Half molecule, half atom: a lower bound for masses 1, 1/2 and 1/2 and charges −1, −1 and 2

In the 3D continuum (ħ = 1), three particles with masses 1, 1/2 and 1/2 and charges −1, −1 and 2 have
H = p₁²/2 + p₂² + p₃² + 1/r₁₂ − 2/r₁₃ − 2/r₂₃.
E is the bottom of the spectrum at zero total momentum, with no exchange symmetry imposed.

Final and intermediate bounds are rounded outwards (lower ones down, upper ones up), with their coefficients and those of P rounded in the safe direction. Gaps come from the printed bounds.

1. The split. H is the sum of a molecule with 1 and 2 fixed and an atom with 3 fixed, so E is at least the sum of their lowest energies:
H′ = p₃² + 1.16(0.85/r₁₂ − 1/r₁₃ − 1/r₂₃),
H″ = p₁²/2 + p₂² + 0.014/r₁₂ − 0.84/r₁₃ − 0.84/r₂₃.
By scaling, H′ is at least (1/2)·1.16² times the least value of ε + 0.85/R, where ε is the lowest level of h = −∇²/2 − 1/r₁ − 1/r₂ with centres R apart.

2. The molecule at a few distances. Put ξ = (r₁ + r₂)/R, η = (r₂ − r₁)/R, x = η² and ψ = (ξ + c)^σ·e^(−pξ)P(x), with σ = 2R/(2p) − 1. Then hψ/ψ + 2p²/R² = (GP/P − f)/(2r₁r₂), where y = 1/(ξ + c),
f = σ[2pc + σ + 1 − 2(p(c² − 1) + cσ)y + (σ − 1)(c² − 1)y²] and GP = (1 − x)(p²P − 2P′ − 4xP″) + 4xP′.
By Barta's inequality, P > 0 and GP ≥ P·max f prove that h is at least −2p²/R². P comes from the power series, and a polynomial is nonnegative on [0, 1] if its coefficients' running sums are.
R = 0.97, p = 0.834: σ = 1.94/1.668 − 1 ≈ 0.16307, and c = 0.925 gives f ≤ 0.4413 − 0.0099y + 0.0198y² ≤ 0.4416 for 0 < y ≤ 1/1.925. P = 1 + 0.126x has GP − 0.4416P = 0.001956 + 0.092442456x − 0.087640056x² ≥ 0. So R²ε ≥ −1.391112.
R = 1.6, p = 1.25: σ = 3.2/2.5 − 1 = 0.28, and c = 0.9 gives f ≤ 0.989 − 0.008y + 0.039y² ≤ 0.996 for 0 < y ≤ 1/1.9. P = 1 + 0.283x + 0.024x² has GP − 0.996P = 0.0005 + 0.0078195x + 0.0514085x² − 0.0375x³ ≥ 0. So R²ε ≥ −3.125.
R = 3.2, p = 2.14: σ = 6.4/4.28 − 1 ≈ 0.49533, and c = 0.9 gives f ≤ 2.649 − 0.038y + 0.048y² ≤ 2.649 for 0 < y ≤ 1/1.9. P = 1 + 0.965x + 0.256x² has GP − 2.649P = 0.0006 + 0.001429x + 1.1949196x² − 1.1723776x³ ≥ 0. So R²ε ≥ −9.1592.
R = 5, p = 3.03: σ = 10/6.06 − 1 ≈ 0.65017, and c = 0.9 gives f ≤ 4.619 − 0.012y + 0.044y² ≤ 4.625 for 0 < y ≤ 1/1.9. P = 1 + 2.27x + 1.23x² + 0.31x³ has GP − 4.625P = 0.0159 + 0.020993x + 0.063114x² + 3.139822x³ − 2.846079x⁴ ≥ 0. So R²ε ≥ −18.3618.

3. Between them. R²ε is concave, since in units of R the operator R²h is linear in R. So it lies above its chords, and for U = ε + 0.85/R:
R ≤ 0.66: the united atom gives R²ε ≥ −2R², and U ≥ −0.713.
0.66 to 0.97: R²ε ≥ 0.236 − 1.678R, so U ≥ 0.236/R² − 0.828/R ≥ −0.713, with the minimum at R = 0.66.
0.97 to 1.6: R²ε ≥ 1.279 − 2.753R, so U ≥ 1.279/R² − 1.903/R ≥ −0.708, with the minimum at R ≈ 1.34.
1.6 to 3.2: R²ε ≥ 2.910 − 3.772R, so U ≥ 2.910/R² − 2.922/R ≥ −0.734, with the minimum at R ≈ 1.99.
3.2 to 5: R²ε ≥ 7.202 − 5.113R, so U ≥ 7.202/R² − 4.263/R ≥ −0.631, with the minimum at R ≈ 3.38.
R ≥ 5: ε rises with R (Lieb and Simon), so U ≥ −18.3618/5² ≥ −0.735.
So H′ ≥ −(1/2)·1.16²·0.735 ≥ −0.495.

4. The atom. Without 0.014/r₁₂ the ground state is exp(−0.84r₁₃ − 0.42r₂₃), at −0.3528 − 0.1764 = −0.5292, and the next level is 0.1323 higher. The bare ground state has ⟨r₁₂⟩ = 3/1.68 + 3/0.84 − (3·0.84² + 7·0.84·0.42 + 3·0.42²)/(2·1.26³) ≤ 4.079, so by Cauchy–Schwarz 0.014/r₁₂ is at least 0.014/4.079 times its projector. That lifts this one state and leaves the next level where it is.
H″ ≥ −0.5292 + min(0.014/4.079, 0.1323) ≥ −0.526. Together, E ≥ −0.495 − 0.526 = −1.021.

5. Bazley's bound on the whole of H. With p₃² dropped, the bare state exp(−2r₁₃ − r₂₃) has ⟨r₁₂⟩ = 185/108, and the same projection gives E ≥ −3 + min(1/(185/108), 3/4) = −447/185 ≥ −2.417.

6. A trial state. Any state's mean energy bounds E from above. Put r₁₂ = x + y, r₁₃ = x + z, r₂₃ = y + z, with volume r₁₂r₁₃r₂₃ dx dy dz. For the weight exp(−αx − βy − γz), let Π = αβγ. In units of 1/Π³, the overlap (the integral of 1) is 2(α + β + γ)(αβ + αγ + βγ) − 4Π, and the integral of 1/r₁₂ is 2α²β² + (α + β + γ)Π. By parts, ψ = e^(−F) has ⟨p²⟩ = ⟨∇²F⟩/2. Take ψ = exp(−r₁₂/2 − 3r₁₃ − 3r₂₃/2).
ψ² has (α, β, γ) = (7, 4, 9), Π = 252 and overlap 2·20·127 − 4·252 = 4072. 1/r₁₂ gives 2·28² + 5040 = 6608, 1/r₁₃ gives 2·63² + 5040 = 12978 and 1/r₂₃ gives 2·36² + 5040 = 7632.
Then p₁² gives (1/2)·6608 + 3·12978 = 42238, p₂² gives (1/2)·6608 + (3/2)·7632 = 14752 and p₃² gives 3·12978 + (3/2)·7632 = 50382. The kinetic energy is (1/2)·42238 + 14752 + 50382 = 86253 and the net attraction is −6608 + 2·12978 + 2·7632 = 34612.
Multiplying the exponents by λ gives ⟨H⟩ ≤ 21.19λ² − 8.5λ. At λ ≈ 0.2006, E ≤ −8.5²/(4·21.19) = −7225/8476 ≤ −0.852.

Result: −1.021 ≤ E ≤ −0.852. Relative to the trial state's total binding, 0.852, the gaps are 19.8% (molecule plus atom) and 184% (Bazley). A large basis gives −0.878 (uncertified), 0.143 above the lower bound and 0.026 below the upper.

Second case. Three particles with masses 1, 1/2 and 1/2 and charges −1, −1 and 4 have
H = p₁²/2 + p₂² + p₃² + 1/r₁₂ − 4/r₁₃ − 4/r₂₃.

1. The split.
H′ = p₃² + 2.16(0.45/r₁₂ − 1/r₁₃ − 1/r₂₃),
H″ = p₁²/2 + p₂² + 0.028/r₁₂ − 1.84/r₁₃ − 1.84/r₂₃.
By scaling, H′ is at least (1/2)·2.16² times the least value of ε + 0.45/R, where ε is the lowest level of h = −∇²/2 − 1/r₁ − 1/r₂ with centres R apart.

2. The molecule at a few distances.
R = 0.69, p = 0.622: σ = 1.38/1.244 − 1 ≈ 0.10932, and c = 0.94 gives f ≤ 0.2492 − 0.0066y + 0.0114y² ≤ 0.2492 for 0 < y ≤ 1/1.94. P = 1 + 0.068x has GP − 0.2492P = 0.001684 + 0.030478512x − 0.026308112x² ≥ 0. So R²ε ≥ −0.773768.
R = 1.4, p = 1.14: σ = 2.8/2.28 − 1 ≈ 0.22807, and c = 0.9 gives f ≤ 0.749 + 0.006y + 0.034y² ≤ 0.762 for 0 < y ≤ 1/1.9. P = 1 + 0.26x has GP − 0.762P = 0.0176 + 0.400176x − 0.337896x² ≥ 0. So R²ε ≥ −2.5992.
R = 2.4, p = 1.72: σ = 4.8/3.44 − 1 ≈ 0.39535, and c = 0.9 gives f ≤ 1.776 − 0.022y + 0.046y² ≤ 1.778 for 0 < y ≤ 1/1.9. P = 1 + 0.59x + 0.1x² has GP − 1.778P = 0.0004 + 0.078036x + 0.372584x² − 0.29584x³ ≥ 0. So R²ε ≥ −5.9168.

3. Between them. R²ε is concave, since in units of R the operator R²h is linear in R. So it lies above its chords, and for U = ε + 0.45/R:
R ≤ 0.48: the united atom gives R²ε ≥ −2R², and U ≥ −1.063.
0.48 to 0.69: R²ε ≥ 0.254 − 1.491R, so U ≥ 0.254/R² − 1.041/R ≥ −1.067, with the minimum at R ≈ 0.488.
0.69 to 1.4: R²ε ≥ 1.000 − 2.572R, so U ≥ 1.000/R² − 2.122/R ≥ −1.126, with the minimum at R ≈ 0.943.
1.4 to 2.4: R²ε ≥ 2.046 − 3.318R, so U ≥ 2.046/R² − 2.868/R ≥ −1.006, with the minimum at R ≈ 1.43.
R ≥ 2.4: ε rises with R (Lieb and Simon), so U ≥ −5.9168/2.4² ≥ −1.028.
So H′ ≥ −(1/2)·2.16²·1.126 ≥ −2.627.

4. The atom. Without 0.028/r₁₂ the ground state is exp(−1.84r₁₃ − 0.92r₂₃), at −1.6928 − 0.8464 = −2.5392, and the next level is 0.6348 higher. The bare ground state has ⟨r₁₂⟩ = 3/3.68 + 3/1.84 − (3·1.84² + 7·1.84·0.92 + 3·0.92²)/(2·2.76³) ≤ 1.862, so by Cauchy–Schwarz 0.028/r₁₂ is at least 0.028/1.862 times its projector.
H″ ≥ −2.5392 + min(0.028/1.862, 0.6348) ≥ −2.525. Together, E ≥ −2.627 − 2.525 = −5.152.

5. Bazley's bound on the whole of H. With p₃² dropped, the bare state exp(−4r₁₃ − 2r₂₃) has ⟨r₁₂⟩ = 185/216, and the same projection gives E ≥ −12 + min(1/(185/216), 3) = −2004/185 ≥ −10.833.

6. A trial state. Take ψ = exp(−r₁₂/2 − 5r₁₃/2 − 3r₂₃/2).
ψ² has (α, β, γ) = (6, 4, 8), Π = 192 and overlap 2·18·104 − 4·192 = 2976. 1/r₁₂ gives 2·24² + 3456 = 4608, 1/r₁₃ gives 2·48² + 3456 = 8064 and 1/r₂₃ gives 2·32² + 3456 = 5504.
Then p₁² gives (1/2)·4608 + (5/2)·8064 = 22464, p₂² gives (1/2)·4608 + (3/2)·5504 = 10560 and p₃² gives (5/2)·8064 + (3/2)·5504 = 28416. The kinetic energy is (1/2)·22464 + 10560 + 28416 = 50208 and the net attraction is −4608 + 4·8064 + 4·5504 = 49664.
Multiplying the exponents by λ gives ⟨H⟩ ≤ 16.871λ² − 16.688λ. At λ ≈ 0.4946, E ≤ −16.688²/(4·16.871) ≤ −4.126.

Result: −5.152 ≤ E ≤ −4.126. Relative to the trial state's total binding, 4.126, the gaps are 24.9% (molecule plus atom) and 163% (Bazley). A large basis gives −4.200 (uncertified).